Delsarte–Yudin bounds for 78 particles on the sphere S² with the Yukawa repulsion exp(−4r)/r

N = 78 classical particles lie on the unit sphere in ℝ³, and r is the chord between two. The energy E sums exp(−4r)/r over all 3003 pairs, and E₀ is its minimum.

Bounds are rounded outwards (lower ones down, upper ones up). Gaps come from the printed bounds.

Write exp(−4r)/r as f(t), with t = x·y = 1 − r²/2. The zonal polynomials of S² are P₁ = t, P₂ = (3t² − 1)/2, P₃ = (5t³ − 3t)/2, P₄ = (35t⁴ − 30t² + 3)/8, P₅ = (63t⁵ − 70t³ + 15t)/8, P₆ = (231t⁶ − 315t⁴ + 105t² − 5)/16, P₇ = (429t⁷ − 693t⁵ + 315t³ − 35t)/16, … By the addition theorem, each structure factor S_k = 1 + (1/39) Σ_pairs P_k(t) is a sum of squares. For h = Σ c_k P_k,
E = 3042 c₀ − 39 h(1) + Σ_pairs (f − h) + 39 Σ_(k≥1) c_k S_k,
so E₀ ≥ 3042 c₀ − 39 h(1) if h ≤ f and c₁, c₂, … ≥ 0.

Where should h touch f? The uniform moments are ⟨t^j⟩ = 0, 1/3, 0, 1/5, 0, 1/7, 0, 1/9, 0, … If S₁ to S_m vanished, a particle's 77 partners would have Σ t^j = 78⟨t^j⟩ − 1 = −1, 25, −1, 73/5, −1, 71/7, −1, 23/3, −1, … up to j = m. Rule m, the Gauss or Radau quadrature for these sums, puts w partners at each root t of a polynomial. As f's derivatives are nonnegative, its Hermite interpolant there is an h ≤ f. Each has c_k ≥ 0, and proves E₀ ≥ 39 Σ w f. The last column is the rule's own 1 + Σ w P_(m+1)(t), which no real configuration can make negative. The table skips some m, and its entries are calculated from the unrounded t and w.
m | polynomial | t (w) | f(t) | lower bound | S_(m+1)
1 | 77t + 1 | −0.013 (77) | 0.002366 | 7 | −37
2 | (t + 1)(19t − 6) | −1 (19.24), 6/19 (57.76) | 0.0001677, 0.007939 | 18 | −41
3 | 37t² + t − 12 | −0.583 (38.46), 0.556 (38.54) | 0.0004556, 0.02450 | 37.4 | −28
4 | (t + 1)(30t² − 11t − 6) | −1 (8.54), −3/10 (39.41), 2/3 (29.05) | 0.0001677, 0.0009804, 0.04674 | 54.5 | −30
6 | (t + 1)(385t³ − 145t² − 165t + 29) | −1 (4.8), −0.582 (25.24), 0.163 (29.82), 0.796 (17.14) | 0.0001677, 0.0004569, 0.004363, 0.1217 | 86.9 | −24
7 | 1085t⁴ + 70t³ − 900t² − 30t + 87 | −0.864 (13.33), −0.351 (25), 0.318 (25.03), 0.833 (13.63) | 0.0002294, 0.0008480, 0.007996, 0.1709 | 99.5 | −19
11 | 1617t⁶ + 231t⁵ − 2100t⁴ − 210t³ + 665t² + 35t − 30 | −0.934 (6.5), −0.670 (13.69), −0.259 (17.77), 0.206 (17.81), 0.620 (13.89), 0.895 (7.34) | 0.0001947, 0.0003655, 0.001103, 0.005132, 0.03508, 0.3501 | 123.87 | −13
14 | degree 8 | −1 (1.14), −0.895 (6.75), …, 0.391 (13.28), 0.696 (10.25), 0.907 (6.03) | 0.0001677, 0.0002132, …, 0.01097, 0.05674, 0.4122 | 127.652 | −5.0
15 | degree 8 | −0.966 (3.36), −0.826 (7.5), …, 0.409 (12.61), 0.701 (9.93), 0.907 (5.97) | 0.0001810, 0.0002506, …, 0.01190, 0.05881, 0.4156 | 127.791 | 3.6
At m = 16, the rule has a root outside (−1, 1). Rule 15 has S₁₇ = 17, S₁₈ = −2.9, S₁₉ = −6.1, S₂₀ = 2.0, S₂₁ = −1.4.

For an explicit h of degree 6, round the nodes to −1, −0.6, −0.6, 0.2, 0.2, 0.8, 0.8 (doubled where h is tangent). Calculated unrounded and shown to 4 decimals, f's divided differences are
order 0: 0.0002, 0.0004, 0.0004, 0.005, 0.005, 0.126, 0.126
order 1: 0.0007, 0.0011, 0.0057, 0.019, 0.2016, 1.1117
order 2: 0.0011, 0.0058, 0.0166, 0.3043, 1.5168
order 3: 0.0039, 0.0135, 0.2055, 2.0208
order 4: 0.008, 0.1371, 1.2966
order 5: 0.0717, 0.8282
order 6: 0.4203
h = 0.0002 + 0.0007(t + 1) + 0.0011(t + 1)(t + 0.6) + 0.0039(t + 1)(t + 0.6)² + 0.008(t + 1)(t + 0.6)²(t − 0.2) + 0.0717(t + 1)(t + 0.6)²(t − 0.2)² + 0.4203(t + 1)(t + 0.6)²(t − 0.2)²(t − 0.8)
= −0.0015 + 0.0365t + 0.0309t² − 0.2445t³ − 0.1655t⁴ + 0.492t⁵ + 0.4203t⁶
= 0.0358 + 0.1007 P₁ + 0.1262 P₂ + 0.1209 P₃ + 0.0932 P₄ + 0.0625 P₅ + 0.0291 P₆.
Here f − h = (t + 1)(t + 0.6)²(t − 0.2)²(t − 0.8)² f⁽⁷⁾(ξ)/5040 ≥ 0, h(1) = 0.568 and E₀ ≥ 86.

Rule 15 violates S₁₈ ≥ 0. Linear programs go further, with h ≤ f proved in interval arithmetic.
degree | k > 15 held at S_k ≈ 0 | nearest shells t (w) with w ≥ 0.01, uncertified | lower bound | next S_k ≤ −0.002 (k ≤ 40) | seconds
18 | 18 | 0.41 (12.57), 0.702 (9.91), 0.907 (5.96) | 127.795 | S₁₉ = −8.8 | 0.06
19 | 18, 19 | 0.415 (12.27), 0.703 (9.84), 0.908 (5.95) | 127.814 | S₂₀ = −7.2 | 0.06
20 | 18, 19, 20 | 0.424 (11.71), 0.704 (9.74), 0.908 (5.94) | 127.834 | S₂₁ = −9.5 | 0.09
21 | 18, 19, 20, 21 | 0.446 (9.76), 0.706 (9.53), 0.908 (5.92) | 127.863 | S₂₂ = −8.5 | 0.08
40 | 18, 19, 20, 21, 22, 23, 24, 25, 26, 27, 30, 31, 35, 36, 37, 38, 39 | 0.652 (5.43), 0.735 (5.3), 0.908 (5.81) | 127.981 | – | 0.2

The best of 1000 numerical descents has, numerically, the point group Th, 5 kinds of site (24 + 24 + 12 + 12 + 6) and the Delaunay coordinations 5 (×12), 6 (×66), with t from −1 to 0.918. Its verified energy gives 127.981 ≤ E₀ ≤ 128.435. Relative to the upper bound, the gap is 95% at degree 1, 86% at 2, 71% at 3, 58% at 4, 32% at 6, 23% at 7, 3.6% at 11, 0.61% at 14, 0.50% at 15, 0.50% at 18, 0.48% at 19, 0.47% at 20, 0.45% at 21 and 0.35% at 40.

Of the remaining gap of 0.454, Σ (f − h) supplies 42.1% (all shares are uncertified, and from unrounded values). Here the trial's pairs are assigned to the relaxed optimum's nearest shell in t, for the first 7 of 17:
r | partners, relaxed | partners, trial | share of gap
0.428 | 5.81 | 5.85 | 39.2%
0.728 | 5.30 | 5.85 | 2.2%
0.835 | 5.43 | 5.08 | 0.4%
1.078 | 9.22 | 10.15 | 0.2%
1.199 | 4.71 | 3.69 | under 0.1%
1.328 | 1.47 | 2 | under 0.1%
1.391 | 9.66 | 8.31 | under 0.1%
The S_k supply 57.9%, with 23.8% from those that the next table leaves out. Forbidding P_k at degree 40 adds the last column to the relative gap. A 0 means zero within the solvers' tolerance.
k | c_k | relaxed S_k | trial S_k | share of gap | loss
1 | 0.179 | 0 | 0 | 0% | 98%
2 | 0.245 | 0 | 0 | 0% | 91%
12 | 0.0217 | 0 | 0.084 | 15.7% | 2.7%
13 | 0.0111 | 0 | 0 | 0% | 1.4%
14 | 0.00462 | 0 | 0.22 | 8.6% | 0.42%
15 | 0.00124 | 0 | 0 | 0% | 0.066%
16 | 0 | 9.4 | 11 | 0% | 0
17 | 0 | 4.5 | 0 | 0% | 0
18 | 0.000545 | 0 | 2.1 | 9.8% | 0.055%

No slack term can exceed the gap, so a ground state has every r ≥ 0.23 (by interval bounds on the last f − h; the trial's least is 0.406) and S₁ ≤ 0.454/(39c₁) ≤ 0.066, or |Σx| ≤ 2.3.